Where the heavier nuclei go in HeH₅⁶⁺ as a piece of the face-centred cubic lattice

Sites 1–6 are fixed at (0,0,1), (0,1,0), (1,1,1), (1,2,0), (2,0,1) and (2,2,1), in units of 1.1/√2. Arrangement I has He on 1; II has He on 2; III has He on 3; IV has He on 5. The other sites hold protons. An electron in ℝ³ has H = −½Δ − Σ Zᵢ/rᵢ in atomic units, Zᵢ being the 6 charges and rᵢ its distances to them. How do I, II, III and IV rank by the ground energy E, and by E + U with the nuclear repulsion U?

Bounds are rounded outwards (lower ones down, upper ones up). Differences and the percentage come from the printed bounds.

First, each one's point group, its repulsion, and the upper bound from an atomic orbital exp(−Zᵢrᵢ) on the best site:
I (C₁): U = 10/1.1 + 3/√2.42 + 5/√3.63 + 2/2.2 is in [14.5527, 14.5528]. Site 1 feels the potential 2/1.1 + 1/1.56 + 1/1.91 + 1/2.2 ≈ 3.44, and gives E ≤ −5.36.
II (C₁): U = 11/1.1 + 2/√2.42 + 6/√3.63 + 1/2.2 is in [14.8893, 14.8894]. Site 2 feels the potential 3/1.1 + 2/1.91 ≈ 3.77, and gives E ≤ −5.66.
III (Cs): U = 13/1.1 + 2/√2.42 + 4/√3.63 + 1/2.2 is in [15.6578, 15.6579]. Site 3 feels the potential 5/1.1 ≈ 4.55, and gives E ≤ −6.36.
IV (Cs): U = 9/1.1 + 4/√2.42 + 6/√3.63 + 1/2.2 is in [14.3568, 14.3569]. Site 5 feels the potential 1/1.1 + 2/1.56 + 2/1.91 ≈ 3.24, and gives E ≤ −5.19.

By Lieb's monotonicity theorem, E can't fall if none of the 15 distances shrinks. No matching of equal nuclei does that for any two of I, II, III and IV.

Write E = −k²/2. Relative to −½Δ + k²/2, each k/rᵢ has the eigenvalue 1/n on the nth shell of Sturmians (hydrogen orbitals with exponent k) about its site. Raising these to 1/(N+1) past shell N can only strengthen the attraction, and dropping them only weaken it, so finite matrices enclose E (Birman–Schwinger). The table has these enclosures, and how many of the 6 pairs they order.
N | I | II | III | IV | by E | by E+U | time
2 | [−6.99, −4.26] | [−7.09, −4.44] | [−7.26, −4.74] | [−6.89, −4.15] | 0 | 0 | 40 ms
4 | [−6.02, −5.72] | [−6.22, −5.90] | [−6.62, −6.38] | [−5.89, −5.65] | 4 | 3 | 90 ms
6 | [−5.945, −5.863] | [−6.146, −6.059] | [−6.562, −6.495] | [−5.825, −5.758] | 6 | 6 | 0.3 s
8 | [−5.928, −5.889] | [−6.128, −6.088] | [−6.548, −6.515] | [−5.811, −5.778] | 6 | 6 | 1.9 s

With the best bounds above, the differences in E are II − III in [0.387, 0.460], I − II in [0.160, 0.239] and IV − I in [0.078, 0.150]. So III < II < I < IV. The widest enclosure is 5.7% of the least difference between III and IV, 0.704. The differences in E + U are I − IV in [0.045, 0.118], II − I in [0.097, 0.177] and III − II in [0.308, 0.382]. So IV < I < II < III.